Onsager's lower bound for Ga¹²⁺

Ga¹²⁺ (potassium-like gallium) has 19 electrons and a fixed nucleus, with H = Σᵢ(−½∇ᵢ² − 31/rᵢ) + W (continuum, nonrelativistic, atomic units), where W sums 1/rᵢⱼ over 171 pairs. Bound its lowest energy E by replacing W with a one-electron potential.

Bounds are rounded outwards (lower ones down, upper ones up). Gaps and percentages come from the printed numbers.

The Hartree–Fock determinant [Ar] 3d ²D gives E ≤ −1861.6. Its repulsion, 471.6, is a spherical Hartree energy of 534.0 less X = 62.4 for exchange and self-interaction. Dropping W leaves hydrogenic shells with 2, 8 and 9 electrons, so E ≥ −31²(2/2 + 8/8 + 9/18) = −2402.5.

Smear each electron into a unit cloud ∝ exp(−|x − xᵢ|²/s²). By Newton's theorem two clouds repel by at most 1/rᵢⱼ, and the 19 clouds minus any screening charge σ have positive Coulomb energy, a square that we drop. If σ is a sum of Gaussians with charges q and radii a,

W ≥ Σᵢu(rᵢ) − D,  u(r) = Σq erf(r/√(a² + s²))/r − 1/(√(2π)s),  D = ΣΣqq′/√(π(a² + a′²)).

The electrons are now independent, so E is at least the sum of the 19 lowest levels of −½∇² − 31/r + u, less D. One Gaussian, with q = 16.4, a = 0.24 and s = 0.098, makes u = 16.4 erf(r/√0.067204)/r − 1/(0.098√(2π)) and D = 16.4²/(0.24√(2π)) ≤ 447.09. Sturm counts bound the levels from below, per electron: 1s² −414.26, 2s² −65.42, 2p⁶ −62.35, 3s² −22.41, 3p⁶ −20.77, 3d −17.07, so E ≥ −1519.97 − 447.09 ≥ −1967.1.

Mean radii run from 0.049 to 0.59, so let each electron take, at each r, the allowed s that makes u largest. Each row refits the parameters (the first four rows start from the later ones), and its gap is measured from −1861.6.

Gaussians in σ | total charge | allowed widths | E ≥ | gap | gap/X | seconds
1 | 16.4 | 0.098 | −1967.1 | 105.5 | 1.69 | 0.9
3 | 19 | 0.088 | −1952.3 | 90.7 | 1.45 | 0.5
3 | 19.04 | 0.062, 0.18 | −1928.8 | 67.2 | 1.08 | 0.9
3 | 19 | 0.046, 0.086, 0.21 | −1922.8 | 61.2 | 0.981 | 0.7
1 | 15.4 | all | −1942.3 | 80.7 | 1.29 | 0.5
2 | 18.6 | all | −1919.3 | 57.7 | 0.925 | 0.7
3 | 18.9 | all | −1917.3 | 55.7 | 0.893 | 2

Of the first row's gap, more Gaussians alone remove 14%, free widths alone 24%, and both 47%.

With the single width 0.088, (q, a) = (1.5, 0.094), (6.9, 0.16), (10.6, 0.49) gives D ≤ 478.75 and, per electron, the lower bounds 1s² −407.32, 2s² −64.16, 2p⁶ −60.18, 3s² −20.44, 3p⁶ −18.84, 3d −15.56, so E ≥ −1473.52 − 478.75 ≥ −1952.3.

The last row's (q, a) = (2, 0.052), (6.8, 0.16), (10.1, 0.51) gives D ≤ 506.45 (the unrounded sum of self-energies near 30.7, 115, 79.8 and cross terms near 91.2, 44.5, 145). At a few radii, with one term for each Gaussian and the smeared electron's self-energy last, adding the terms as rounded:

r | best s | u(r) | screened charge 31 − ru
0.02 | 0.034 | 35 + 47 + 22 − 12 = 92 | 29.2
0.05 | 0.040 | 28.8 + 45.1 + 22.2 − 10.0 = 86.1 | 26.7
0.1 | 0.057 | 18.7 + 40.5 + 21.9 − 7.0 = 74.1 | 23.6
0.2 | 0.093 | 9.9 + 29.7 + 20.9 − 4.3 = 56.2 | 19.8
0.5 | 0.21 | 4.00 + 13.50 + 16.16 − 1.90 = 31.76 | 15.1
1 | 0.43 | 2.00 + 6.79 + 9.76 − 0.93 = 17.62 | 13.4

Its lowest levels, beside those of the bare nucleus:

subshell | electrons | −31²/2n² | level ≥ | running sum
1s | 2 | −481 | −394.42 | −788.84
2s | 2 | −120 | −62.44 | −913.72
2p | 6 | −120 | −57.74 | −1260.16
3s | 2 | −53.4 | −18.33 | −1296.82
3p | 6 | −53.4 | −16.69 | −1396.96
3d | 1 | −53.4 | −13.88 | −1410.84

So E ≥ −1410.84 − 506.45 ≥ −1917.3, and the gap of 55.7 is 3.0% of the upper bound's size and 12% of the repulsion. Deleting each Gaussian in turn, without refitting, costs 30, 131 and 84.

Evaluating each step in the determinant splits the gap (uncertified):

source | first row | last row
smearing | 50.8 | 25.0
square: clouds about their spherical mean | 38.3 | 29.8
square: that mean minus σ | 13.0 | 0.2
the rest: orbital relaxation, mesh and rounding | 3.4 | 0.7

The hole energy, u minus the potential of σ, stands in for exchange. Per electron:

orbital | ⟨r⟩ | s there | exchange | hole energy | ratio
1s | 0.049 | 0.040 | −10.5 | −15.8 | 1.5
2s | 0.22 | 0.10 | −3.74 | −6.59 | 1.8
2p | 0.19 | 0.089 | −3.63 | −7.37 | 2.0
3s | 0.59 | 0.25 | −1.50 | −2.80 | 1.9
3p | 0.59 | 0.25 | −1.31 | −2.86 | 2.2
3d | 0.55 | 0.23 | −1.31 | −2.86 | 2.2

Summed over the determinant's electrons, hole energies overshoot exchange by 11, 28 and 13 in shells n = 1, 2 and 3. The gap is 4.2 times the 3d orbital's binding energy, 13.2, far too coarse for ionization energies.